Local energies for Rydberg atoms with blockade on a sawtooth ring of four triangles

The bonds ⟨ij⟩ are 1–2, 1–3, 1–7, 1–8, 2–3, 3–4, 3–5, 4–5, 5–6, 5–7, 6–7, 7–8. Each atom is 0 or 1 (excited, at energy δ), and bonded atoms are never both excited. Each allowed flip has amplitude −g. Enclose the lowest eigenvalue E₀ for
  (a) g = 2 on sites 1, 3, 5, 7 and 1 elsewhere; δ = 0
  (b) g = 2; δ = −2 on sites 1, 3, 5, 7 and −3 elsewhere
  (c) g = 3 on sites 1, 3, 5, 7 and 1 elsewhere; δ = −1 on sites 1, 3, 5, 7 and −2 elsewhere

Bounds are rounded outwards (lower ones down, upper ones up). Percentages come from the rounded numbers as printed.

(a) No off-diagonal element is positive, so by Perron–Frobenius some ground state is nonnegative and has every symmetry. Up to the site permutations (1 3 5 7)(2 4 6 8) and (1 3)(4 8)(5 7), the amplitudes (with their weights) are ψ₁ on 00000000 (1), ψ₂ on 10000000 (4), ψ₃ on 01000000 (4), ψ₄ on 10010000 (8), ψ₅ on 10001000 (2), ψ₆ on 01010000 (4), ψ₇ on 01000100 (2), ψ₈ on 10010100 (4), ψ₉ on 01010100 (4), ψ₁₀ on 01010101 (1). The weight w counts the configurations that share an amplitude. H is symmetric for the squared norm Σ wψ², and ⟨H⟩ = Σ wψ(Hψ)/Σ wψ². On the amplitudes, H acts as
  (Hψ)₁ = −8ψ₂ − 4ψ₃
  (Hψ)₂ = −2ψ₁ − 2ψ₄ − 2ψ₅
  (Hψ)₃ = −ψ₁ − 4ψ₄ − 2ψ₆ − ψ₇
  (Hψ)₄ = −ψ₂ − 2ψ₃ − ψ₈
  (Hψ)₅ = −4ψ₂
  (Hψ)₆ = −2ψ₃ − 2ψ₈ − 2ψ₉
  (Hψ)₇ = −2ψ₃ − 2ψ₉
  (Hψ)₈ = −2ψ₄ − 2ψ₆
  (Hψ)₉ = −2ψ₆ − ψ₇ − ψ₁₀
  (Hψ)₁₀ = −4ψ₉
The row sums are −12, −6, −8, −4, −4, −6, −4, −4, −4, −4, so E₀ ≥ −12 (Gershgorin).

For any positive ψ, the lowest level is a weighted average of the entry-by-entry ratios Hψ/ψ, as the overlap of ψ with that nonnegative ground state shows. So the least ratio is a lower bound (Barta), while ⟨H⟩ is an upper bound. ψ = (6, 3, 4, 2, 2, 3, 2, 2, 2, 2) gives Hψ = (−40, −20, −22, −13, −12, −16, −12, −10, −10, −8), with ratios of about −6.67, −6.67, −5.5, −6.5, −6, −5.33, −6, −5, −5, −4. The least gives E₀ ≥ −20/3 ≥ −6.6667, and ⟨H⟩ = (−240 − 240 − 352 − 208 − 48 − 192 − 48 − 80 − 80 − 16)/(36 + 36 + 64 + 32 + 8 + 36 + 8 + 16 + 16 + 4) = −47/8 = −5.875.

ψ = (17, 9, 9, 5, 6, 6, 4, 4, 3, 2) gives Hψ = (−108, −56, −53, −31, −36, −32, −24, −22, −18, −12), with ratios of about −6.35, −6.22, −5.89, −6.2, −6, −5.33, −6, −5.5, −6, −6. The least gives E₀ ≥ −108/17 ≥ −6.3530, and ⟨H⟩ = (−1836 − 2016 − 1908 − 1240 − 432 − 768 − 192 − 352 − 216 − 24)/(289 + 324 + 324 + 200 + 72 + 144 + 32 + 64 + 36 + 4) = −8984/1489 ≤ −6.0335.

Hence −6.3530 ≤ E₀ ≤ −6.0335, a gap of 5.3% of the trial energy's depth below the best unsymmetrized configuration (at 0). Numerically (uncertified) E₀ ≈ −6.0669, so the lower bound has 90% of the slack.

(b) Now
  (Hψ)₁ = −8ψ₂ − 8ψ₃
  (Hψ)₂ = −2ψ₁ − 2ψ₂ − 4ψ₄ − 2ψ₅
  (Hψ)₃ = −2ψ₁ − 3ψ₃ − 4ψ₄ − 4ψ₆ − 2ψ₇
  (Hψ)₄ = −2ψ₂ − 2ψ₃ − 5ψ₄ − 2ψ₈
  (Hψ)₅ = −4ψ₂ − 4ψ₅
  (Hψ)₆ = −4ψ₃ − 6ψ₆ − 2ψ₈ − 4ψ₉
  (Hψ)₇ = −4ψ₃ − 6ψ₇ − 4ψ₉
  (Hψ)₈ = −4ψ₄ − 2ψ₆ − 8ψ₈
  (Hψ)₉ = −4ψ₆ − 2ψ₇ − 9ψ₉ − 2ψ₁₀
  (Hψ)₁₀ = −8ψ₉ − 12ψ₁₀
The row sums are −16, −10, −15, −11, −8, −16, −14, −14, −17, −20, so E₀ ≥ −20.

ψ = (2, 1, 2, 1, 1, 2, 2, 1, 3, 5) gives Hψ = (−24, −12, −26, −13, −8, −34, −32, −16, −49, −84), with ratios of about −12, −12, −13, −13, −8, −17, −16, −16, −16.33, −16.8. The least gives E₀ ≥ −17, and ⟨H⟩ = (−48 − 48 − 208 − 104 − 16 − 272 − 128 − 64 − 588 − 420)/(4 + 4 + 16 + 8 + 2 + 16 + 8 + 4 + 36 + 25) = −632/41 ≤ −15.4146.

ψ = (3, 2, 4, 2, 1, 6, 6, 3, 10, 19) gives Hψ = (−48, −20, −62, −28, −12, −98, −92, −44, −164, −308), with ratios of about −16, −10, −15.5, −14, −12, −16.33, −15.33, −14.67, −16.4, −16.21. The least gives E₀ ≥ −82/5 = −16.4, and ⟨H⟩ = (−144 − 160 − 992 − 448 − 24 − 2352 − 1104 − 528 − 6560 − 5852)/(9 + 16 + 64 + 32 + 2 + 144 + 72 + 36 + 400 + 361) = −4541/284 ≤ −15.9894.

Hence −16.4 ≤ E₀ ≤ −15.9894, a gap of 10% of the trial energy's depth below the best unsymmetrized configuration (at −12). Numerically E₀ ≈ −16.1203, so the lower bound has 68% of the slack.

(c) Now
  (Hψ)₁ = −12ψ₂ − 4ψ₃
  (Hψ)₂ = −3ψ₁ − ψ₂ − 2ψ₄ − 3ψ₅
  (Hψ)₃ = −ψ₁ − 2ψ₃ − 6ψ₄ − 2ψ₆ − ψ₇
  (Hψ)₄ = −ψ₂ − 3ψ₃ − 3ψ₄ − ψ₈
  (Hψ)₅ = −6ψ₂ − 2ψ₅
  (Hψ)₆ = −2ψ₃ − 4ψ₆ − 3ψ₈ − 2ψ₉
  (Hψ)₇ = −2ψ₃ − 4ψ₇ − 2ψ₉
  (Hψ)₈ = −2ψ₄ − 3ψ₆ − 5ψ₈
  (Hψ)₉ = −2ψ₆ − ψ₇ − 6ψ₉ − ψ₁₀
  (Hψ)₁₀ = −4ψ₉ − 8ψ₁₀
The row sums are −16, −9, −12, −8, −8, −11, −8, −10, −10, −12, so E₀ ≥ −16.

ψ = (5, 3, 3, 2, 2, 3, 2, 3, 3, 4) gives Hψ = (−48, −28, −31, −21, −22, −33, −20, −28, −30, −44), with ratios of about −9.6, −9.33, −10.33, −10.5, −11, −11, −10, −9.33, −10, −11. The least gives E₀ ≥ −11, and ⟨H⟩ = (−240 − 336 − 372 − 336 − 88 − 396 − 80 − 336 − 360 − 176)/(25 + 36 + 36 + 32 + 8 + 36 + 8 + 36 + 36 + 16) = −2720/269 ≤ −10.1115.

ψ = (13, 8, 9, 6, 6, 10, 6, 8, 10, 17) gives Hψ = (−132, −77, −93, −61, −60, −102, −62, −82, −103, −176), with ratios of about −10.15, −9.625, −10.33, −10.17, −10, −10.2, −10.33, −10.25, −10.3, −10.35. The least gives E₀ ≥ −176/17 ≥ −10.3530, and ⟨H⟩ = (−1716 − 2464 − 3348 − 2928 − 720 − 4080 − 744 − 2624 − 4120 − 2992)/(169 + 256 + 324 + 288 + 72 + 400 + 72 + 256 + 400 + 289) ≤ −10.1884.

Hence −10.3530 ≤ E₀ ≤ −10.1884, a gap of 7.5% of the trial energy's depth below the best unsymmetrized configuration (at −8). Numerically E₀ ≈ −10.2098, so the lower bound has 87% of the slack.